Two-dimensional H in an anisotropic trap: bounding the mean square radius from both sides by a moment bootstrap

An electron moves in the xz plane at distance r from a charge 1 fixed at the origin, and at distance ρ from the z axis. A harmonic trap centred on the origin has frequency 3 along z and 10 across. E is the ground-state energy. In atomic units
  H = −∇²/2 + V, with V = −1/r + 50ρ² + 9z²/2.
Take it as known from a trial state that E ≤ 1.41856. The trial state's other means are not bounds, however. The task is to bound the mean square radius in the exact state, without a basis set.

The configurations are 0 ≤ ρ ≤ r, and V = −1/r + 9r²/2 + 91ρ²/2. The lowest state is unique and has no nodes, so it is a function of r and ρ². With Δ = ∇², off the axis,
  |∇r|² = 1, |∇ρ|² = 1, ∇r·∇ρ = ρ/r, Δr = 1/r, Δρ = 0.
The quantity to bound is the mean of O = r². In the trial state, which comes from a large variational calculation, this mean is about 0.113 (computed).

Let ψ be the lowest state, ⟨X⟩ the mean of X with weight |ψ|², and g = ∇ ln ψ. For any function f, ⟨f(H − E)⟩ = 0, which after integrating by parts reads
  ⟨f|g|²/2 + f(V − E) − Δf/4⟩ = 0.
For any vector field Y, integrating by parts gives
  ⟨Y·g + div Y/2⟩ = 0,
where div(h∇v) = ∇h·∇v + hΔv. Here Y and ∇f must stay bounded near the charges, have no jumps, and grow at most like a power, so that no boundary term is left. The bootstrap keeps a few of these identities, forgets that they come from a wave function, and allows any probability distribution of the configuration and of g that satisfies them. The bound is the most extreme mean of any allowed distribution. An identity that this distribution already satisfies can't improve it alone. One that it violates may not either, if other distributions tie with it. To prove a bound, add the identities with multipliers, so that f and Y become sums, and κ multiplies the virial theorem, ⟨|g|²/2 − V′/2⟩ = 0, where V′ is the derivative of V with respect to a dilation, which multiplies each term by its degree in length. Completing the square in g gives
  ⟨f(V − E) − κV′/2 − Δf/4 + div Y/2 − |Y|²/(2(f + κ))⟩ ≤ 0, provided that f ≥ 0 and f + κ ≥ 0.
As f ≥ 0, this stays true with E raised to 1.41856. Call the function in these brackets U. Then if O + U ≥ C everywhere, ⟨O⟩ ≥ C, and if O − U ≤ C everywhere, ⟨O⟩ ≤ C. “Proved” means that this was verified rigorously for all configurations by Bernstein subdivision. Proved bounds are rounded outwards. Limits are for ε → 0⁺, and a vanishing probability can still add to a mean that is large there. The distributions are rounded, so they meet even the kept identities only to within about 3% of their terms.

Each round scans a list of 17 simple identities for single additions, taking each f with its matching Y. It also looks for groups, by adding all the identities up to some degree and, if they gain, dropping the least useful in turn. It sets aside additions that gain too little, are numerically doubtful, or would bring more than 6 new identities or 14 in all. Of the rest it keeps the one with the largest estimate of ln(old gap/new gap)/(n + 1), even if another has a better bound. Here n is the number of identities added, and the gap is to the trial state's mean of O. Any other additions shown are picked afterwards, and only if their bounds are worse and don't nearly tie. The tests on the distributions also come afterwards, and play no part in the choice.

First the lower bound. Start with (1) and (2):
  (1) f = 1: ⟨|g|²⟩/2 − ⟨1/r⟩ + 9⟨r²⟩/2 + 91⟨ρ²⟩/2 − E = 0.
  (2) Y = ∇r: ⟨∇r·g⟩ + ⟨1/r⟩/2 = 0.
With f = 0.002 and Y = 0.009∇r, ⟨O⟩ ≥ 0.011 is proved.
The allowed distribution with the smallest ⟨O⟩ is about this one (computed), which no wave function has:
  probability 1 at r = 0.109, ρ = 0.001 (at 1° to the axis), with g = −4.5∇r

Round 1. Some of the candidate identities, tested on this distribution with E = 1.41856:
  (3) Y = r∇r: ⟨r∇r·g⟩ + 1 = 0.
    Here the left side is −0.49 + 1.00 ≈ 0.51.
  (4) f = r: ⟨r|g|²⟩/2 − ⟨1/r⟩/4 − 1 + 9⟨r³⟩/2 + 91⟨rρ²⟩/2 − E⟨r⟩ = 0.
    Here the left side is 1.10 − 2.29 − 1.00 + 0.006 + 0.000005 − 0.15 ≈ −2.33.
  (5) The virial theorem, from ⟨[H, G]⟩ = 0 for the generator G of dilations: ⟨|g|²⟩/2 − ⟨1/r⟩/2 − 9⟨r²⟩/2 − 91⟨ρ²⟩/2 = 0.
    Here the left side is 10.1 − 4.6 − 0.05 − 0.00005 ≈ 5.4.
Adding identities to those kept so far would give (computed):
  (3): ⟨O⟩ ≥ 0.049
  (3) and (4): ⟨O⟩ ≥ 0.049
  (3) and (5): ⟨O⟩ ≥ 0.086
  (5): ⟨O⟩ ≥ 0.029
Keep (3) and (5). With f = 0.013, Y = (0.039 + 0.17r)∇r and κ = 0.013, ⟨O⟩ ≥ 0.085 is proved.
The allowed distribution with the smallest ⟨O⟩ is about this one (computed), which no wave function has:
  probability 0.67 at r = 0.292, ρ = 0.17 (at 36° to the axis), with g = −3.41∇r
  probability 0.33 at r = 0.294, ρ = 0.278 (at 71° to the axis), with g = −3.42∇r
  probability 3.4ε at r = ε, ρ = 0 (at the origin, along the axis), with g = −1.5∇r

Round 2. Some of the candidate identities, tested on this distribution with E = 1.41856:
  (6) Y = ρ∇ρ: ⟨ρ∇ρ·g⟩ + 1/2 = 0.
    Here the left side is −0.523 + 0.500 ≈ −0.023.
  (4) as above.
    Here the left side is 1.70 − 1.70 − 1.00 + 0.11 + 0.60 − 0.42 ≈ −0.71.
  (7) Y = rρ∇ρ: ⟨rρ∇ρ·g⟩ + ⟨r⟩/2 + ⟨ρ²/r⟩/2 = 0.
    Here the left side is −0.153 + 0.146 + 0.077 ≈ 0.070.
  (8) f = r²: ⟨r²|g|²⟩/2 − 1 − ⟨r⟩ + 9⟨r⁴⟩/2 + 91⟨r²ρ²⟩/2 − E⟨r²⟩ = 0.
    Here the left side is 0.50 − 1.00 − 0.29 + 0.03 + 0.18 − 0.12 ≈ −0.70.
  (9) Y = r²∇r: ⟨r²∇r·g⟩ + 3⟨r⟩/2 = 0.
    Here the left side is −0.292 + 0.439 ≈ 0.147.
Adding identities to those kept so far would give (computed):
  (4), (6), (7), (8) and (9): ⟨O⟩ ≥ 0.1044
  (6): no gain (meaning under about 1% of what is left to gain)
  (4): no gain
Keep (4), (6), (7), (8) and (9). Leaving one of them out would give, for example (computed):
  (4), (6), (7) and (8) alone: ⟨O⟩ ≥ 0.0938
  (4), (6), (7) and (9) alone: ⟨O⟩ ≥ 0.0999
With f = 0.09475 + 0.112r + 0.01r², Y = (0.2855 + 0.5534r + 0.4r²)∇r + (0.22ρ + 0.97rρ)∇ρ and κ = 0.04, ⟨O⟩ ≥ 0.1041 is proved.
One more round was tried, but did not end in a better proved bound.

Now the upper bound. Start with (1) and (2).
With f = 0.223 and Y = 0.45∇r, ⟨O⟩ ≤ 0.77 is proved.
The allowed distribution with the largest ⟨O⟩ is about this one (computed), which no wave function has:
  probability 0.73 at r = 0.21, ρ = 0 (along the axis), with g = −2.02∇r
  probability 0.27 at r = 0.5, ρ = 0 (along the axis), with g = −2.02∇r
  probability 0.66ε² at r = 1/ε, ρ = 0 (far away, along the axis), with g = −2.02∇r

Round 1. Some of the candidate identities, tested on this distribution with E = 1.41856:
  (4) as above.
    Here the left side tends to +∞.
  (3) as above.
    Here the left side is −0.58 + 1.00 ≈ 0.42.
  (6) as above.
    Here the left side is 0 + 0.500 ≈ 0.500.
  (5) as above.
    Here the left side is 2.04 − 2.01 − 3.42 + 0 ≈ −3.39.
Adding identities to those kept so far would give (computed):
  (3) and (4): ⟨O⟩ ≤ 0.61
  (6): ⟨O⟩ ≤ 0.37
  (3): no gain
  (5): ⟨O⟩ ≤ 0.54
Keep (6). With f = 0.223 and Y = 0.48∇r + 0.9ρ∇ρ, ⟨O⟩ ≤ 0.38 is proved.
The allowed distribution with the largest ⟨O⟩ is about this one (computed), which no wave function has:
  probability 1 at r = 0.171, ρ = 0.171 (perpendicular to the axis), with g = −2.15∇r − 0.69∇ρ
  probability 0.34ε² at r = 1/ε, ρ = 0 (far away, along the axis), with g = −2.15∇r

Round 2. Some of the candidate identities, tested on this distribution with E = 1.41856:
  (5) as above.
    Here the left side is 4.03 − 2.92 − 1.66 − 1.33 ≈ −1.88.
  (10) f = ρ²: ⟨ρ²|g|²⟩/2 − 1/2 − ⟨ρ²/r⟩ + 9⟨r²ρ²⟩/2 + 91⟨ρ⁴⟩/2 − E⟨ρ²⟩ = 0.
    Here the left side is 0.118 − 0.500 − 0.171 + 0.004 + 0.039 − 0.041 ≈ −0.551.
  (3) as above.
    Here the left side is −0.49 + 1.00 ≈ 0.51.
  (11) Y = ρ²∇r: ⟨ρ²∇r·g⟩ + 3⟨ρ²/r⟩/2 = 0.
    Here the left side is −0.083 + 0.257 ≈ 0.174.
Adding identities to those kept so far would give (computed):
  (5): ⟨O⟩ ≤ 0.320
  (3): ⟨O⟩ ≤ 0.340
  (10) and (11): ⟨O⟩ ≤ 0.169
Keep (10) and (11). Leaving one of them out would give, for example (computed):
  (10) alone: no gain
With f = 0.2223 + 0.17ρ² and Y = (0.445 + 1.8ρ²)∇r + 1.35ρ∇ρ, ⟨O⟩ ≤ 0.171 is proved.
The allowed distribution with the largest ⟨O⟩ is about this one (computed), which no wave function has:
  probability 0.42 at r = 0.56, ρ = 0 (along the axis), with g = −2∇r
  probability 0.35 at r = 0.08, ρ = 0.08 (perpendicular to the axis), with g = −2.04∇r − 0.48∇ρ
  probability 0.23 at r = 0.384, ρ = 0.384 (perpendicular to the axis), with g = −2.87∇r − 2.1∇ρ

Round 3. Some of the candidate identities, tested on this distribution with E = 1.41856:
  (3) as above.
    Here the left side is −0.98 + 1.00 ≈ 0.02.
  (5) as above.
    Here the left side is 4.79 − 2.86 − 0.76 − 1.65 ≈ −0.48.
  (4) as above.
    Here the left side is 1.65 − 1.43 − 1.00 + 0.39 + 0.60 − 0.50 ≈ −0.29.
  (7) as above.
    Here the left side is −0.174 + 0.176 + 0.058 ≈ 0.060.
Adding identities to those kept so far would give (computed):
  (3): no gain
  (5): ⟨O⟩ ≤ 0.164
  (3), (4) and (7): ⟨O⟩ ≤ 0.127
Keep (3), (4) and (7). Leaving one of them out would give, for example (computed):
  (3) and (4) alone: no gain
  (4) and (7) alone: ⟨O⟩ ≤ 0.152
With f = 0.1396 + 0.1r + 0.05ρ² and Y = (0.3294 + 0.3r + 0.4ρ²)∇r + (0.57ρ + 1.3rρ)∇ρ, ⟨O⟩ ≤ 0.1278 is proved.
The allowed distribution with the largest ⟨O⟩ is about this one (computed), which no wave function has:
  probability 0.43 at r = 0.093, ρ = 0.093 (perpendicular to the axis), with g = −2.42∇r − 0.43∇ρ
  probability 0.35 at r = 0.42, ρ = 0 (along the axis), with g = −2.51∇r
  probability 0.11 at r = 0.63, ρ = 0.38 (at 37° to the axis), with g = −2.75∇r − 2.52∇ρ
  probability 0.11 at r = 0.39, ρ = 0.39 (perpendicular to the axis), with g = −2.72∇r − 2.26∇ρ
  probability 0.37ε at r = ε, ρ = 0 (at the origin, along the axis), with g = −2.36∇r

Round 4. Some of the candidate identities, tested on this distribution with E = 1.41856:
  (12) f = r³: ⟨r³|g|²⟩/2 − 9⟨r⟩/4 − ⟨r²⟩ + 9⟨r⁵⟩/2 + 91⟨r³ρ²⟩/2 − E⟨r³⟩ = 0.
    Here the left side is 0.470 − 0.673 − 0.126 + 0.074 + 0.226 − 0.086 ≈ −0.115.
  (13) Y = r³∇r: ⟨r³∇r·g⟩ + 2⟨r²⟩ = 0.
    Here the left side is −0.216 + 0.252 ≈ 0.036.
  (14) f = rρ²: ⟨rρ²|g|²⟩/2 − ⟨r⟩/2 − 5⟨ρ²/r⟩/4 − ⟨ρ²⟩ + 9⟨r³ρ²⟩/2 + 91⟨rρ⁴⟩/2 − E⟨rρ²⟩ = 0.
    Here the left side is 0.194 − 0.150 − 0.135 − 0.036 + 0.022 + 0.111 − 0.024 ≈ −0.018.
  (15) Y = rρ²∇r: ⟨rρ²∇r·g⟩ + 2⟨ρ²⟩ = 0.
    Here the left side is −0.0762 + 0.0727 ≈ −0.0035.
  (5) as above.
    Here the left side is 5.44 − 3.14 − 0.57 − 1.65 ≈ 0.08.
Adding identities to those kept so far would give (computed):
  (12) and (13): ⟨O⟩ ≤ 0.1229
  (14) and (15): ⟨O⟩ ≤ 0.1262
  (5): ⟨O⟩ ≤ 0.1271
Keep (12) and (13). Leaving one of them out would give, for example (computed):
  (12) alone: no gain
With f = 0.14 + 0.12r + 0.042ρ² + 0.035r³ and Y = (0.34 + 0.37r + 0.35ρ² + 0.3r³)∇r + (0.536ρ + 1.45rρ)∇ρ, ⟨O⟩ ≤ 0.1233 is proved.

Together, 0.1041 ≤ ⟨O⟩ ≤ 0.1233.